Density-matrix conditions for a seven-site cluster with 10 bonds in the attractive Hubbard model

The seven sites have one orbital each, and the 10 bonds are 1–2–…–7, 1–6, 2–7, 3–7 and 5–7. The Hamiltonian is H = −t Σ hᵢⱼ + U Σ nᵢ↑nᵢ↓, where hᵢⱼ = Σσ (c†ᵢσ cⱼσ + h.c.) hops along a bond. Here t = 1 and U = −2, so energies are in units of t.

We bound E₀, the lowest energy of this finite lattice model with five electrons and any spin, by minimizing ⟨H⟩ under conditions that every two-electron density matrix obeys. The dual solutions are verified in interval arithmetic.

Bounds are rounded outwards (lower ones down, upper ones up, after a tiny safety margin that can shift even round values). Gaps, gains and their percentages come from the printed numbers, and those marked ≤ are rounded up.

The one-electron levels are −3, −1 (twice), 0, 1 and 2 (twice), so five free electrons leave an open shell, with three in the two orbitals at −1. The best determinant found gives E₀ ≤ −10.853 and a Lanczos vector of spin 1/2 over 735 determinants gives E₀ ≤ −11.122, a correlation energy of 0.269.

Averaged over spin rotations and the four permutations of the sites that preserve H, the one- and two-electron density matrices have 203 distinct entries, which fix ⟨H⟩ and are tied by ⟨Σnᵢ⟩ = 5 and ⟨c†c(Σnᵢ − 5)⟩ = 0. Condition D asks for ⟨A†A⟩ ≥ 0 for every combination A of products cc, which gives blocks of 28 singlet and 21 triplet pairs. Alone, it lets all 10 electron pairs take the ground state of two electrons with the one-body terms divided by 4. That energy is at least −2.4433 for a singlet and −1.0001 for a triplet, so E₀ ≥ 10×(−2.4433) = −24.4330. This puts 3.38 electrons in one orbital.

Q does the same for c†c†, and G for c†c less a constant, with 49 charge and 49 spin operators. T1 and T2 ask for ⟨A†A + AA†⟩ ≥ 0 with A made of ccc or of c†cc, in which three-electron terms cancel; T2 has 343 spin-½ and 147 spin-3/2 operators. Symmetry splits the blocks further.

conditions | largest block | seconds | E₀ ≥ | gap/correlation energy
DQ | 11 | 0.06 | −22.288 | 4151%
DG | 15 | 0.1 | −11.563 | 164%
DQG | 15 | 0.1 | −11.486 | 135%
DQG + T1 | 30 | 0.3 | −11.346 | 83%
DQG + T2 terms within a bond | 18 | 0.2 | −11.486 | 135%
DQG + T2 terms on any two sites | 39 | 0.2 | −11.485 | 135%
DQG + T1 + T2 | 93 | 1.5 | −11.253 | 49%
DQG at Sᶻ = ½, without the spin average | 29 | 0.6 | −11.210 | 33%

The optima found violate the missing conditions by these lowest eigenvalues, for A with a unit vector of coefficients over distinct products of spin orbitals.

optimum | Q (singlet, triplet) | G (charge, spin) | T1 (spin ½, 3/2) | T2 (spin ½, 3/2)
D | −0.96, −0.96 | −1.8, −5.1 | −1.2, −1.2 | −5.1, −5.1
DQ | imposed | −1.5, −1.6 | −0.46, −0.46 | −1.6, −1.6
DG | −0.083, −0.078 | imposed | −0.11, −0.11 | −0.099, −0.093
DQG | imposed | imposed | −0.084, −0.089 | −0.047, −0.028
DQG + T1 | imposed | imposed | imposed | −0.011, −0.014

A most violated T2 operator at the DQG optimum has 4%, 48% and 48% of its weight on one, two and three sites. Of the 0.233 that T1 and T2 gain together, T1 alone brings 60% and T2 within bonds 0%. Taking one block out of DQG lowers its unrounded bound by 10.434 for G's spin block, 0.046 for Q's triplets, 0.034 for D's triplets, 0.030 for D's singlets, 0.020 for G's charge block and 0.010 for Q's singlets. Some of the uncertified optimal moments compare with the symmetry-averaged trial state's as follows.

moment | DQ | DQG | all five | trial state
⟨n₁⟩ | 0.783 | 0.640 | 0.567 | 0.409
⟨n₂⟩ | 0.680 | 0.793 | 0.835 | 0.925
⟨n₇⟩ | 0.714 | 0.550 | 0.528 | 0.484
⟨n₁↑n₁↓⟩ | 1.521 | 0.219 | 0.153 | 0.038
⟨n₂↑n₂↓⟩ | 1.297 | 0.258 | 0.253 | 0.266
⟨n₇↑n₇↓⟩ | 1.345 | 0.132 | 0.112 | 0.080
⟨h₁₂⟩ | 0.307 | 0.797 | 0.784 | 0.726
⟨h₂₃⟩ | 0.339 | 1.012 | 1.105 | 1.352
⟨h₂₇⟩ | 0.309 | 0.769 | 0.760 | 0.769
⟨S₁·S₂⟩ | −0.028 | −0.052 | −0.043 | −0.033
⟨S₂·S₃⟩ | −0.030 | −0.076 | −0.082 | −0.121
⟨S₂·S₇⟩ | −0.027 | −0.045 | −0.045 | −0.048
natural occupation 2 | 0.917 | 1.380 | 1.543 | 1.938
natural occupation 3 | 0.917 | 1.326 | 1.235 | 1.006
natural occupation 4 | 0.864 | 0.183 | 0.112 | 0.048

As the electron number N varies, the first three rungs give these lower bounds.

N | best determinant | trial spin | E₀ ≤ | DQ | DG | DQG | last gap/correlation energy
2 | −6.35359 | 0 | −6.45132 | −6.45133 | −6.45133 | −6.45133 | ≤0.02%
3 | −7.656 | 1/2 | −7.794 | −9.731 | −7.890 | −7.887 | 67%
4 | −9.503 | 0 | −9.857 | −14.953 | −9.887 | −9.887 | 8.5%
5 | −10.853 | 1/2 | −11.122 | −22.288 | −11.563 | −11.486 | 135%
6 | −12.676 | 0 | −13.086 | −31.468 | −13.193 | −13.185 | 24%
7 | −13.400 | 1/2 | −13.747 | −42.001 | −14.215 | −14.093 | 100%